A relativistic kinetic energy with a quadratic-plus-quartic potential in three dimensions

(a) A particle in three dimensions has H = √(p² + M²) + V with M = 0 and V = 4r⁴ − r²/4 (ħ = c = 1). Enclose its lowest energy E₀.
(b) As in (a), with V = 4r⁴ − r².
(c) As in (a), with V = 4r⁴ − 4r².

Bounds are rounded outwards (lower ones down, upper ones up), and Kato's constant is rounded down. Gaps and percentages come from the rounded numbers as printed.

(a) As e^(−t|p|) preserves positivity, Barta's |p| ≥ (|p|φ)/φ holds for φ > 0. On the Poisson kernel b(b² + r²)^(−2), and on its integral over b, |p| acts as −∂/∂b.

Kato's inequality has the constant 2/π > 5/8 here, so |p| ≥ (5/8)/r. With U = V + (5/8)/r,
  r(U − 11/8) = 4r⁵ − r³/4 − 11r/8 + 5/8 = (r − 1/2)²(4r³ + 4r² + 11r/4 + 31/32) + (25/32)(r − 7/10)² ≥ 0
so E₀ ≥ 11/8 = 1.375.

φ = (1/4 + r²)^(−1) gives |p| ≥ 1/(1/4 + r²). With U = V + 1/(1/4 + r²),
  (4r² + 1)(U − 33/16) = 16r⁶ + 3r⁴ − 17r²/2 + 31/16 = (r² − 3/8)²(16r² + 11) + 4(r² − 5/16)² ≥ 0
so E₀ ≥ 33/16 > 2.062.

φ = (1 + r²)^(−2) gives |p| ≥ (3 − r²)/(1 + r²). With U = V + (3 − r²)/(1 + r²),
  (r² + 1)(U − 7/3) = 4r⁶ + 15r⁴/4 − 43r²/12 + 2/3 = (r² − 1/3)²(4r² + 1151/192) + (27/64)(r² − 1/27)² ≥ 0
so E₀ ≥ 7/3 > 2.333.

Upper bound. The state ψ = e^(−a²r²/2) has ⟨H⟩ = 2a/√π + 15/a⁴ − 3/(8a²). That is least near a = 2.19, and a = 7/3 gives E₀ ≤ 14/(3√π) + 1215/2401 − 27/392 < 3.071.

So 2.333 ≤ E₀ ≤ 3.071, a gap of 24% of the height above M + min V (3.04). Numerically (uncertified) E₀ ≈ 3.0320. On the same scale the lower bounds 1.375, 2.062 and 2.333 miss it by 55%, 32% and 23%, and the upper by 1.3%.

(b) Kato's inequality has the constant 2/π > 5/8 here, so |p| ≥ (5/8)/r. With U = V + (5/8)/r,
  r(U − 9/8) = 4r⁵ − r³ − 9r/8 + 5/8 = (r − 7/12)²(4r³ + 14r²/3 + 1026r/343 + 90/49) + 379r³/4116 + 689r²/10584 ≥ 0
so E₀ ≥ 9/8 > 1.12.

φ = (1/4 + r²)^(−1) gives |p| ≥ 1/(1/4 + r²). With U = V + 1/(1/4 + r²),
  (4r² + 1)(U − 7/4) = 16r⁶ − 8r² + 9/4 = 16r²(r² − 1/2)² + 16(r² − 3/8)² ≥ 0
so E₀ ≥ 7/4 = 1.75.

φ = (1 + r²)^(−2) gives |p| ≥ (3 − r²)/(1 + r²). With U = V + (3 − r²)/(1 + r²),
  (r² + 1)(U − 103/50) = 4r⁶ + 3r⁴ − 203r²/50 + 47/50 = (r² − 2/5)²(4r² + 47/8) + 13r⁴/40 ≥ 0
so E₀ ≥ 103/50 = 2.06.

Upper bound. The state ψ = e^(−a²r²/2) has ⟨H⟩ = 2a/√π + 15/a⁴ − 3/(2a²). That is least near a = 2.11, and a = 2 gives E₀ ≤ 4/√π + 15/16 − 3/8 = 9/16 + 4/√π < 2.82.

So 2.06 ≤ E₀ ≤ 2.82, a gap of 27% of the height above M + min V (2.84). Numerically (uncertified) E₀ ≈ 2.779. On the same scale the lower bounds 1.12, 1.75 and 2.06 miss it by 58%, 36% and 25%, and the upper by 1.4%.

(c) Kato's inequality has the constant 2/π > 5/8 here, so |p| ≥ (5/8)/r. With U = V + (5/8)/r,
  r(U + 1/5) = 4r⁵ − 4r³ + r/5 + 5/8 = r(r − 3/4)²(4r² + 6r + 11/4) + (3/4)(r − 9/10)² + r/320 + 7/400 ≥ 0
so E₀ ≥ −1/5 = −0.2.

φ = (1 + r²)^(−1) gives |p| ≥ 2/(1 + r²). With U = V + 2/(1 + r²),
  (r² + 1)(U − 2/7) = 4r⁶ − 30r²/7 + 12/7 = (r² − 3/5)²(4r² + 333/70) + (3/70)(r² − 1/5)² ≥ 0
so E₀ ≥ 2/7 > 0.28.

φ = (1 + r²)^(−2) gives |p| ≥ (3 − r²)/(1 + r²). With U = V + (3 − r²)/(1 + r²),
  (r² + 1)(U − 1/2) = 4r⁶ − 11r²/2 + 5/2 = (r² − 2/3)²(4r² + 119/24) + (3/8)(r² − 8/9)² ≥ 0
so E₀ ≥ 1/2 = 0.5.

Upper bound. The state ψ = e^(−a²r²/2) has ⟨H⟩ = 2a/√π + 15/a⁴ − 6/a². That is least near a = 1.80, and a = 7/4 gives E₀ ≤ 7/(2√π) + 3840/2401 − 96/49 < 1.62.

So 0.50 ≤ E₀ ≤ 1.62, a gap of 45% of the height above M + min V (2.48). Numerically (uncertified) E₀ ≈ 1.484. On the same scale the lower bounds −0.20, 0.28 and 0.50 miss it by 68%, 49% and 40%, and the upper by 5.5%.